A lower bound worked in full for methylenephosphorane (H₃PCH₂), (4e, 4o)

The model geometry is Cs, with these bond lengths in Å: C–P 1.67; P–H1, P–H2 1.41; P–H3 1.45; C–H4, C–H5 1.09. Angles: H3–P–C 130°, H1–P–C 113°, H4–C–P 118°. Dihedrals: H3–P–C–H4 76°, H1–P–C–H4 −45°, H2–P–C–H4 −163°. H is the Coulomb Hamiltonian of 4 electrons in the 4 natural orbitals of a ¹A′ CASSCF/def2-SVP solution, with 11 inner orbitals (9 a′, 2 a″) kept full.

Orbitals (Cs labels; main atomic weights):
1 (a′): σ(P–H1, P–H2); H1/H2 1s 48%, P 3p 26%
2 (a″): σ(P–H1, P–H2); H1/H2 1s 53%, P 3p 44%
3 (a′): σ*(P–H1, P–H2); H1/H2 1s 48%, P 3s 24%
4 (a″): σ*(P–H1, P–H2); P 3p 47%, H1/H2 1s 45%

With E_pq = Σ_σ a†_pσ a_qσ, and leaving out the constant energy of the nuclei and inner orbitals, H = Σ h_pq E_pq + ½ Σ (pq|rs)(E_pq E_rs − δ_qr E_ps). The integrals below, rounded to whole millihartrees (mEh), define this finite model, whose lower bounds say nothing about the continuum. Those not related to them by permutation symmetry are zero.
h₁₁ = −1875, h₂₂ = −1763, h₃₃ = −1145, h₄₄ = −1045, h₁₃ = 65, h₂₄ = 3
(11|11) = 475, (22|22) = 451, (33|33) = 499, (44|44) = 463, (11|22) = 448, (11|33) = 472, (11|44) = 435, (22|33) = 451, (22|44) = 443, (33|44) = 457
(12|12) = 152, (13|13) = 91, (14|14) = 55, (23|23) = 76, (24|24) = 89, (34|34) = 144
(11|13) = −16, (11|24) = 16, (12|14) = 47, (12|23) = 70, (12|34) = 137, (13|22) = 11, (13|24) = 74, (13|33) = −1, (13|44) = 10, (14|23) = 62, (14|34) = 58, (22|24) = 14, (23|34) = 80, (24|33) = 33, (24|44) = 6

Enclose its lowest singlet energy E by a trial state and a certificate short enough to check.

Energy bounds are rounded outwards (lower ones down, upper ones up), and floors on eigenvalues and the certificate's constant are rounded down. Gaps come from the printed energies.

The determinant Φ with occupations |2200⟩ has E₀ = 2h₁₁ + 2h₂₂ + (11|11) + (22|22) + 4(11|22) − 2(12|12) = −4862. These orthogonal functions have its spin:
E₃₁²Φ/2, with coupling to Φ (13|13) = 91, lies −2h₁₁ + 2h₃₃ − (11|11) + (33|33) − 4(11|22) + 4(22|33) + 2(12|12) − 2(23|23) = 1648 above it
E₄₂²Φ/2, with coupling to Φ (24|24) = 89, lies −2h₂₂ + 2h₄₄ − (22|22) + (44|44) − 4(11|22) + 4(11|44) + 2(12|12) − 2(14|14) = 1590 above it
E₃₁E₄₂Φ, with squared norm 4 and coupling to Φ 4(13|24) − 2(14|23) = 172
E₃₂²Φ/2, with coupling to Φ (23|23) = 76
E₄₁²Φ/2, with coupling to Φ (14|14) = 55
On Φ and these, H − E₀ has the lower triangle [0; 91, 1648; 89, 0, 1590; 172, 22, 22, 6826; 76, 152, 144, −398, 1502; 55, 144, 152, −398, 0, 1754]. The coefficients 1, −0.05, −0.05, −0.03, −0.05, −0.03 give E ≤ −4862 − 19.0584/1.012 ≤ −4880.83. Full CI, which is numerically exact, gives E ≤ −4891.130, so the correlation energy E₀ − E is 29.130 mEh.

On 4 electrons, H is a sum over pairs of K = (h + h′)/3 + v, where h and h′ act on the pair's two electrons and v is their repulsion. A singlet has on average 3 singlet and 3 triplet pairs. Each costs at least K's lowest eigenvalue for its spin (the D condition). The normalized pair 11 has 2×(−1875)/3 + 475 = −775.0, and 12 has (−1875 − 1763)/3 + 448 ± 152. Here are K's blocks, as rounded lower triangles, each with a floor on its eigenvalues that was proved by exact elimination.
Singlet 11, 13, 22, 24, 33, 44: [−775.0; 8.0, −443.7; 152.0, 99.0, −724.3; 66.5, 199.0, 21.2, −404.0; 91.0, 29.2, 76.0, 113.1, −264.3; 55.0, 82.0, 89.0, 9.9, 144.0, −233.7] ≥ −919.8
Singlet 12, 14, 23, 34: [−612.7; 64.0, −483.3; 102.7, 211.0, −442.3; 136.0, 89.7, 114.0, −129.0] ≥ −689.7
Triplet 12, 14, 23, 34: [−916.7; −30.0, −593.3; 37.3, 63.0, −594.3; 12.0, −26.3, 46.0, −417.0] ≥ −925.3
Triplet 13, 24: [−625.7; 75.0, −582.0] ≥ −682.0
So E ≥ −3×919.8 − 3×925.3 = −5535.3, a gap of 2211% of the correlation energy.

Holes give the Q condition. The full shell has the Fock elements F₁₁ = −1875 + 475 + 2×448 − 152 + 2×472 − 91 + 2×435 − 55 = 1012, F₂₂ = −1763 + 451 + 2×448 − 152 + 2×451 − 76 + 2×443 − 89 = 1055, F₃₃ = −1145 + 499 + 2×472 − 91 + 2×451 − 76 + 2×457 − 144 = 1803, F₄₄ = −1045 + 463 + 2×435 − 55 + 2×443 − 89 + 2×457 − 144 = 1800, F₁₃ = −38 and F₂₄ = −6, and the energy tr(h + F) = −158. Its 4 holes have −F for h and the same repulsion, and form 3 singlet and 3 triplet pairs.
Singlet 11, 13, 22, 24, 33, 44: [−199.7; −4.7, −375.3; 152.0, 99.0, −252.3; 66.5, 199.0, 22.6, −419.7; 91.0, 16.5, 76.0, 113.1, −703.0; 55.0, 82.0, 89.0, 11.3, 144.0, −737.0] ≥ −889.2
Singlet 12, 14, 23, 34: [−89.0; 65.0, −447.3; 93.7, 211.0, −425.7; 136.0, 80.7, 115.0, −600.0] ≥ −673.7
Triplet 12, 14, 23, 34: [−393.0; −29.0, −557.3; 46.3, 63.0, −577.7; 12.0, −35.3, 45.0, −888.0] ≥ −900.2
Triplet 13, 24: [−557.3; 75.0, −597.7] ≥ −655.2
So E ≥ −158 − 3×889.2 − 3×900.2 = −5526.2, a gap of 2180%.

Subtracting squares first does better. Let γ_pq = ⟨E_pq⟩ and Γ_pq,rs = Σ_στ ⟨a†_pσ a†_qτ a_sτ a_rσ⟩ = Γ_qp,sr = Γ_rs,pq in a real state, so that ⟨H⟩ = Σ h_pq γ_pq + ½ Σ (pr|qs) Γ_pq,rs. ‖B‖² is ⟨B†B⟩ summed over any spin components, and P†_pq = a†_p↑a†_q↓ + a†_q↑a†_p↓ (one term if p = q).
s₁ = ‖P†₁₂ + 0.33P†₂₃ + 0.24P†₁₄ + 0.1P†₃₄‖² = 2.353 − 1.0576γ₁₁ − 1.1089γ₂₂ − 0.1189γ₃₃ − 0.0676γ₄₄ − 0.708γ₁₃ − 0.546γ₂₄ + Γ₁₂,₁₂ + Γ₁₂,₂₁ + 0.0576Γ₁₄,₁₄ + 0.0576Γ₁₄,₄₁ + 0.1089Γ₂₃,₂₃ + 0.1089Γ₂₃,₃₂ + 0.01Γ₃₄,₃₄ + 0.01Γ₃₄,₄₃ + 0.48Γ₁₂,₁₄ + 0.66Γ₁₂,₂₃ + 0.66Γ₁₂,₃₂ + 0.2Γ₁₂,₃₄ + 0.48Γ₁₂,₄₁ + 0.2Γ₁₂,₄₃ + 0.1584Γ₁₄,₂₃ + 0.1584Γ₁₄,₃₂ + 0.048Γ₁₄,₃₄ + 0.048Γ₁₄,₄₃ + 0.066Γ₂₃,₃₄ + 0.066Γ₂₃,₄₃
s₂ = ‖P†₂₂ + 0.87P†₁₁ + 0.13P†₃₃ + 0.1P†₄₄‖² = 1.7838 − 0.7569γ₁₁ − γ₂₂ − 0.0169γ₃₃ − 0.01γ₄₄ + 0.37845Γ₁₁,₁₁ + 0.5Γ₂₂,₂₂ + 0.00845Γ₃₃,₃₃ + 0.005Γ₄₄,₄₄ + 0.87Γ₁₁,₂₂ + 0.1131Γ₁₁,₃₃ + 0.087Γ₁₁,₄₄ + 0.13Γ₂₂,₃₃ + 0.1Γ₂₂,₄₄ + 0.013Γ₃₃,₄₄
s₃ = ‖P†₂₂ + 0.6P†₁₃ + 0.37P†₂₄ + 0.08P†₄₄‖² = 2.0002 − 0.36γ₁₁ − 1.1369γ₂₂ − 0.36γ₃₃ − 0.1433γ₄₄ − 0.7992γ₂₄ + 0.36Γ₁₃,₁₃ + 0.36Γ₁₃,₃₁ + 0.5Γ₂₂,₂₂ + 0.1369Γ₂₄,₂₄ + 0.1369Γ₂₄,₄₂ + 0.0032Γ₄₄,₄₄ + 1.2Γ₁₃,₂₂ + 0.444Γ₁₃,₂₄ + 0.444Γ₁₃,₄₂ + 0.096Γ₁₃,₄₄ + 0.74Γ₂₂,₂₄ + 0.08Γ₂₂,₄₄ + 0.0592Γ₂₄,₄₄
s₄ = ‖P†₁₁ + 0.42P†₁₃ + 0.36P†₂₄ + 0.1P†₃₃‖² = 1.622 − 1.1764γ₁₁ − 0.1296γ₂₂ − 0.1864γ₃₃ − 0.1296γ₄₄ − 0.924γ₁₃ + 0.5Γ₁₁,₁₁ + 0.1764Γ₁₃,₁₃ + 0.1764Γ₁₃,₃₁ + 0.1296Γ₂₄,₂₄ + 0.1296Γ₂₄,₄₂ + 0.005Γ₃₃,₃₃ + 0.84Γ₁₁,₁₃ + 0.72Γ₁₁,₂₄ + 0.1Γ₁₁,₃₃ + 0.3024Γ₁₃,₂₄ + 0.084Γ₁₃,₃₃ + 0.3024Γ₁₃,₄₂ + 0.072Γ₂₄,₃₃
s₅ = ‖E₂₄ + 0.82E₁₃ + 0.12E₃₁ + 0.11E₄₂‖² = 0.0144γ₁₁ + 0.0121γ₂₂ + 0.6724γ₃₃ + γ₄₄ + 0.6868Γ₁₃,₃₁ + 1.0121Γ₂₄,₄₂ + 0.1968Γ₁₁,₃₃ + 0.4204Γ₁₂,₃₄ + 1.6664Γ₁₄,₃₂ + 0.22Γ₂₂,₄₄
s₆ = ‖E₁₄ + 0.98E₂₃ + 0.1E₃₂ + 0.08E₄₁‖² = 0.0064γ₁₁ + 0.01γ₂₂ + 0.9604γ₃₃ + γ₄₄ + 1.0064Γ₁₄,₄₁ + 0.9704Γ₂₃,₃₂ + 0.16Γ₁₁,₄₄ + 0.3568Γ₁₂,₄₃ + 1.976Γ₁₃,₄₂ + 0.196Γ₂₂,₃₃
s₇ = ‖P†₁₄ − 0.18P†₁₂ − 0.17P†₂₃ − 0.01P†₃₄‖² = 2.1228 − 1.0324γ₁₁ − 0.0613γ₂₂ − 0.029γ₃₃ − 1.0001γ₄₄ − 0.0412γ₁₃ + 0.3566γ₂₄ + 0.0324Γ₁₂,₁₂ + 0.0324Γ₁₂,₂₁ + Γ₁₄,₁₄ + Γ₁₄,₄₁ + 0.0289Γ₂₃,₂₃ + 0.0289Γ₂₃,₃₂ + 0.0001Γ₃₄,₃₄ + 0.0001Γ₃₄,₄₃ − 0.36Γ₁₂,₁₄ + 0.0612Γ₁₂,₂₃ + 0.0612Γ₁₂,₃₂ + 0.0036Γ₁₂,₃₄ − 0.36Γ₁₂,₄₁ + 0.0036Γ₁₂,₄₃ − 0.34Γ₁₄,₂₃ − 0.34Γ₁₄,₃₂ − 0.02Γ₁₄,₃₄ − 0.02Γ₁₄,₄₃ + 0.0034Γ₂₃,₃₄ + 0.0034Γ₂₃,₄₃
s₈ = ‖P†₁₃ − 0.7P†₂₄ − 0.17P†₁₁ + 0.01P†₃₃‖² = 3.009 − 1.0289γ₁₁ − 0.49γ₂₂ − 1.0001γ₃₃ − 0.49γ₄₄ + 0.32γ₁₃ + 0.01445Γ₁₁,₁₁ + Γ₁₃,₁₃ + Γ₁₃,₃₁ + 0.49Γ₂₄,₂₄ + 0.49Γ₂₄,₄₂ + 0.00005Γ₃₃,₃₃ − 0.34Γ₁₁,₁₃ + 0.238Γ₁₁,₂₄ − 0.0017Γ₁₁,₃₃ − 1.4Γ₁₃,₂₄ + 0.02Γ₁₃,₃₃ − 1.4Γ₁₃,₄₂ − 0.014Γ₂₄,₃₃
s₉ = ‖P†₂₃ − 0.36P†₁₂ + 0.11P†₁₄ − 0.02P†₃₄‖² = 2.2842 − 0.1417γ₁₁ − 1.1296γ₂₂ − 1.0004γ₃₃ − 0.0125γ₄₄ + 0.7244γ₁₃ + 0.1192γ₂₄ + 0.1296Γ₁₂,₁₂ + 0.1296Γ₁₂,₂₁ + 0.0121Γ₁₄,₁₄ + 0.0121Γ₁₄,₄₁ + Γ₂₃,₂₃ + Γ₂₃,₃₂ + 0.0004Γ₃₄,₃₄ + 0.0004Γ₃₄,₄₃ − 0.0792Γ₁₂,₁₄ − 0.72Γ₁₂,₂₃ − 0.72Γ₁₂,₃₂ + 0.0144Γ₁₂,₃₄ − 0.0792Γ₁₂,₄₁ + 0.0144Γ₁₂,₄₃ + 0.22Γ₁₄,₂₃ + 0.22Γ₁₄,₃₂ − 0.0044Γ₁₄,₃₄ − 0.0044Γ₁₄,₄₃ − 0.04Γ₂₃,₃₄ − 0.04Γ₂₃,₄₃

In ⟨H⟩ − 194.7s₁ − 171.8s₂ − 106s₃ − 101s₄ − 181s₅ − 145.4s₆ − 24s₇ − 27s₈ − 3s₉, these coefficients change:
constant: −2.353×194.7 − 1.7838×171.8 − 2.0002×106 − 1.622×101 − 2.1228×24 − 3.009×27 − 2.2842×3 ≥ −1279.48
γ₁₁: −1875 + 1.0576×194.7 + 0.7569×171.8 + 0.36×106 + 1.1764×101 − 0.0144×181 − 0.0064×145.4 + 1.0324×24 + 1.0289×27 + 0.1417×3 ≈ −1332.63
γ₂₂: −1763 + 1.1089×194.7 + 171.8 + 1.1369×106 + 0.1296×101 − 0.0121×181 − 0.01×145.4 + 0.0613×24 + 0.49×27 + 1.1296×3 ≈ −1227.25
γ₃₃: −1145 + 0.1189×194.7 + 0.0169×171.8 + 0.36×106 + 0.1864×101 − 0.6724×181 − 0.9604×145.4 + 0.029×24 + 1.0001×27 + 1.0004×3 ≈ −1292.61
γ₄₄: −1045 + 0.0676×194.7 + 0.01×171.8 + 0.1433×106 + 0.1296×101 − 181 − 145.4 + 1.0001×24 + 0.49×27 + 0.0125×3 ≈ −1290.97
γ₁₃: 130 + 0.708×194.7 + 0.924×101 + 0.0412×24 − 0.32×27 − 0.7244×3 ≈ 351.35
γ₂₄: 6 + 0.546×194.7 + 0.7992×106 − 0.3566×24 − 0.1192×3 ≈ 188.11
Γ₁₁,₁₁: 237.5 − 0.37845×171.8 − 0.5×101 − 0.01445×27 ≈ 121.59
Γ₁₂,₁₂: 448 − 194.7 − 0.0324×24 − 0.1296×3 ≈ 252.13
Γ₁₂,₂₁: 152 − 194.7 − 0.0324×24 − 0.1296×3 ≈ −43.87
Γ₁₃,₁₃: 472 − 0.36×106 − 0.1764×101 − 27 ≈ 389.02
Γ₁₃,₃₁: 91 − 0.36×106 − 0.1764×101 − 0.6868×181 − 27 ≈ −116.29
Γ₁₄,₁₄: 435 − 0.0576×194.7 − 24 − 0.0121×3 ≈ 399.75
Γ₁₄,₄₁: 55 − 0.0576×194.7 − 1.0064×145.4 − 24 − 0.0121×3 ≈ −126.58
Γ₂₂,₂₂: 225.5 − 0.5×171.8 − 0.5×106 = 86.6
Γ₂₃,₂₃: 451 − 0.1089×194.7 − 0.0289×24 − 3 ≈ 426.1
Γ₂₃,₃₂: 76 − 0.1089×194.7 − 0.9704×145.4 − 0.0289×24 − 3 ≈ −89.99
Γ₂₄,₂₄: 443 − 0.1369×106 − 0.1296×101 − 0.49×27 ≈ 402.17
Γ₂₄,₄₂: 89 − 0.1369×106 − 0.1296×101 − 1.0121×181 − 0.49×27 ≈ −135.02
Γ₃₃,₃₃: 249.5 − 0.00845×171.8 − 0.005×101 − 0.00005×27 ≈ 247.54
Γ₃₄,₃₄: 457 − 0.01×194.7 − 0.0001×24 − 0.0004×3 ≈ 455.05
Γ₃₄,₄₃: 144 − 0.01×194.7 − 0.0001×24 − 0.0004×3 ≈ 142.05
Γ₄₄,₄₄: 231.5 − 0.005×171.8 − 0.0032×106 ≈ 230.3
Γ₁₁,₁₃: −32 − 0.84×101 + 0.34×27 = −107.66
Γ₁₁,₂₂: 152 − 0.87×171.8 ≈ 2.53
Γ₁₁,₂₄: 94 − 0.72×101 − 0.238×27 ≈ 14.85
Γ₁₁,₃₃: 91 − 0.1131×171.8 − 0.1×101 − 0.1968×181 + 0.0017×27 ≈ 25.89
Γ₁₁,₄₄: 55 − 0.087×171.8 − 0.16×145.4 ≈ 16.79
Γ₁₂,₁₄: 32 − 0.48×194.7 + 0.36×24 + 0.0792×3 ≈ −52.58
Γ₁₂,₂₃: 140 − 0.66×194.7 − 0.0612×24 + 0.72×3 ≈ 12.19
Γ₁₂,₃₂: 22 − 0.66×194.7 − 0.0612×24 + 0.72×3 ≈ −105.81
Γ₁₂,₃₄: 148 − 0.2×194.7 − 0.4204×181 − 0.0036×24 − 0.0144×3 ≈ 32.84
Γ₁₂,₄₁: 94 − 0.48×194.7 + 0.36×24 + 0.0792×3 ≈ 9.42
Γ₁₂,₄₃: 124 − 0.2×194.7 − 0.3568×145.4 − 0.0036×24 − 0.0144×3 ≈ 33.05
Γ₁₃,₂₂: 140 − 1.2×106 = 12.8
Γ₁₃,₂₄: 274 − 0.444×106 − 0.3024×101 + 1.4×27 ≈ 234.19
Γ₁₃,₃₃: −2 − 0.084×101 − 0.02×27 ≈ −11.02
Γ₁₃,₄₂: 124 − 0.444×106 − 0.3024×101 − 1.976×145.4 + 1.4×27 ≈ −203.12
Γ₁₃,₄₄: 116 − 0.096×106 ≈ 105.82
Γ₁₄,₂₃: 274 − 0.1584×194.7 + 0.34×24 − 0.22×3 ≈ 250.66
Γ₁₄,₃₂: 148 − 0.1584×194.7 − 1.6664×181 + 0.34×24 − 0.22×3 ≈ −176.96
Γ₁₄,₃₄: 20 − 0.048×194.7 + 0.02×24 + 0.0044×3 ≈ 11.15
Γ₁₄,₄₃: 116 − 0.048×194.7 + 0.02×24 + 0.0044×3 ≈ 107.15
Γ₂₂,₂₄: 28 − 0.74×106 = −50.44
Γ₂₂,₃₃: 76 − 0.13×171.8 − 0.196×145.4 ≈ 25.17
Γ₂₂,₄₄: 89 − 0.1×171.8 − 0.08×106 − 0.22×181 = 23.52
Γ₂₃,₃₄: 160 − 0.066×194.7 − 0.0034×24 + 0.04×3 ≈ 147.19
Γ₂₃,₄₃: 66 − 0.066×194.7 − 0.0034×24 + 0.04×3 ≈ 53.19
Γ₂₄,₃₃: 160 − 0.072×101 + 0.014×27 ≈ 153.11
Γ₂₄,₄₄: 12 − 0.0592×106 ≈ 5.72
Γ₃₃,₄₄: 144 − 0.013×171.8 ≈ 141.77
Sharing each, unrounded, among its equal moments gives new integrals, and a new K.
Singlet 11, 13, 22, 24, 33, 44: [−645.23; 6.69, −602.34; 2.53, 9.05, −644.97; 10.50, 15.54, 8.67, −572.26; 25.89, 75.02, 25.17, 108.26, −366.65; 16.79, 74.83, 23.52, 48.38, 141.77, −400.04] ≥ −647.91
Singlet 12, 14, 23, 34: [−645.03; 9.77, −601.37; 11.75, 36.85, −503.84; 32.94, 117.71, 131.54, −264.09] ≥ −647.87
Triplet 12, 14, 23, 34: [−557.29; 0.35, −348.20; 0.44, 213.81, −323.86; −0.11, 10.56, 15.65, −548.19] ≥ −557.30
Triplet 13, 24: [−369.77; 218.66, −302.22] ≥ −557.25
So E ≥ −1279.48 − 3×647.91 − 3×557.30 = −4895.11, a gap of 14%, and with the short trial state −4895.11 ≤ E ≤ −4880.83.

What each square buys, with the weights optimized afresh each time:
square | E ≥ with those up to it | E ≥ with all but it
s₁ | −5221 | −5248
s₂ | −4979.6 | −5187
s₃ | −4924.7 | −4935.8
s₄ | −4915.3 | −4920.2
s₅ | −4909.5 | −4912.2
s₆ | −4905.2 | −4905.3
s₇ | −4896.3 | −4900.4
s₈ | −4895.0 | −4896.3
s₉ | −4894.9 | −4895.0

A semidefinite program over all squares of aa, a†a† and a†a (DQG) certifies −4891.593 (a gap of 1.6%, in 0.02 s). Adding T1 and T2′, the sums of two squares of cubic operators whose three-electron terms cancel, gives −4891.131 (exact but for rounding).